Six strictly correlated electrons in a row of three Gaussian dots

On a continuous line, the density ρ is a sum of normalized peaks, with weights 2 for exp(−x²), 3 for exp(−0.5(x − 2)²) and 1 for exp(−(x − 6)²). Pairs at distance d repel with w = 1/d. V is the least mean repulsion of any plan, a joint distribution of the six positions with density ρ.

Bounds on the repulsion are rounded outwards (lower ones down, upper ones up). Gaps come from the printed numbers.

Let N(x) be the mean number to the left of x. For falling, convex w, Seidl's plan is optimal (Colombo, De Pascale and Di Marino): draw t uniformly from (0, 1), and put the electrons where N(x) = t, t + 1, t + 2, t + 3, t + 4 and t + 5. It keeps the count in every interval as steady as whole numbers allow. Here the electrons' territories meet at x = −0.05, 0.73, 1.59, 2.43 and 4.51.

To bound its energy, cut t into K equal slices. Since w is convex, a pair's mean repulsion in a slice is at least w at its mean distance (Jensen), and at most the chord of w there, drawn across all distances that the positions' ranges allow (w at the least, if they are unbounded). For K = 5, with the chords from unrounded positions:
t | ranges of the positions | mean positions | repulsion ≥ | ≤
0 to 0.2 | −∞ to −0.92, −0.05 to 0.10, 0.73 to 0.90, 1.59 to 1.76, 2.43 to 2.62, 4.51 to 5.41 | −1.249, 0.024, 0.811, 1.675, 2.526, 5.060 | 8.35 | 9.17
0.2 to 0.4 | −0.92 to −0.61, 0.10 to 0.25, 0.90 to 1.07, 1.76 to 1.92, 2.62 to 2.84, 5.41 to 5.82 | −0.753, 0.177, 0.984, 1.840, 2.729, 5.625 | 8.58 | 8.85
0.4 to 0.6 | −0.61 to −0.40, 0.25 to 0.41, 1.07 to 1.25, 1.92 to 2.09, 2.84 to 3.11, 5.82 to 6.18 | −0.50, 0.33, 1.16, 2.00, 2.97, 6.00 | 8.56 | 8.82
0.6 to 0.8 | −0.40 to −0.22, 0.41 to 0.56, 1.25 to 1.42, 2.09 to 2.25, 3.11 to 3.50, 6.18 to 6.60 | −0.304, 0.484, 1.335, 2.170, 3.289, 6.376 | 8.36 | 8.63
0.8 to 1 | −0.22 to −0.05, 0.56 to 0.73, 1.42 to 1.59, 2.25 to 2.43, 3.50 to 4.51, 6.60 to ∞ | −0.134, 0.644, 1.507, 2.342, 3.888, 6.990 | 7.88 | 8.42

Averaging over the slices, with the last upper bound standing for V in gap/V:
K | V ≥ | V ≤ | gap/V | time
1 | 8.24 | no bound | – | 0.01 s
2 | 8.31 | 11.19 | 34% | 0.02 s
5 | 8.346 | 8.778 | 5.2% | 0.04 s
20 | 8.364 | 8.399 | 0.42% | 0.2 s
100 | 8.36571 | 8.36831 | 0.031% | 0.9 s
500 | 8.365832 | 8.366113 | 0.0034% | 4 s

The dual certificate is the Kantorovich potential u, whose slope at x is the leftward force from the other electrons when one is at x. With u(−∞) = 0, uncertified and from unrounded positions:
x | ρ | N(x) | the others | u′ | u
−1.5 | 0.12 | 0.035 | 0.0, 0.8, 1.6, 2.5, 4.8 | 0.85 | 1.88
−1 | 0.43 | 0.161 | 0.1, 0.9, 1.7, 2.6, 5.3 | 1.40 | 2.43
−0.5 | 0.93 | 0.498 | 0.3, 1.2, 2.0, 3.0, 6.0 | 2.09 | 3.31
0 | 1.3 | 1.068 | −1.3, 0.8, 1.6, 2.5, 5.0 | 1.60 | 4.40
0.5 | 1.3 | 1.721 | −0.3, 1.4, 2.2, 3.3, 6.4 | 0.25 | 4.78
1 | 1.1 | 2.319 | −0.7, 0.2, 1.9, 2.7, 5.7 | −0.13 | 4.79
1.5 | 1.2 | 2.892 | −0.1, 0.6, 2.3, 3.8, 6.9 | −0.05 | 4.76
2 | 1.2 | 3.495 | −0.5, 0.3, 1.2, 3.0, 6.0 | −0.77 | 4.55
2.5 | 1.1 | 4.074 | −1.3, 0.0, 0.8, 1.7, 5.0 | −1.81 | 3.92
3 | 0.73 | 4.524 | −0.5, 0.3, 1.2, 2.0, 6.0 | −1.47 | 3.08
3.5 | 0.39 | 4.800 | −0.2, 0.6, 1.4, 2.3, 6.6 | −0.96 | 2.47
4 | 0.17 | 4.934 | −0.1, 0.7, 1.5, 2.4, 7.1 | −0.59 | 2.09
4.5 | 0.11 | 4.998 | −0.1, 0.7, 1.6, 2.4, 8.1 | −0.39 | 1.86
5 | 0.22 | 5.075 | −1.3, 0.0, 0.8, 1.7, 2.5 | −0.37 | 1.65
5.5 | 0.44 | 5.239 | −0.8, 0.1, 0.9, 1.8, 2.7 | −0.30 | 1.48
6 | 0.56 | 5.500 | −0.5, 0.3, 1.2, 2.0, 3.0 | −0.27 | 1.34
6.5 | 0.44 | 5.760 | −0.3, 0.5, 1.4, 2.2, 3.4 | −0.25 | 1.21
7 | 0.21 | 5.921 | −0.1, 0.7, 1.5, 2.4, 3.9 | −0.23 | 1.09
7.5 | 0.059 | 5.983 | −0.1, 0.7, 1.6, 2.4, 4.4 | −0.21 | 0.98

Moving the peaks, with their shapes fixed (K = 200):
centres | V ≥ | V ≤
0, 1, 3 | 12.4795 | 12.4811
0, 1.5, 4.5 | 10.0766 | 10.0779
0, 3, 9 | 6.39505 | 6.39598
0, 4, 12 | 5.4968 | 5.4979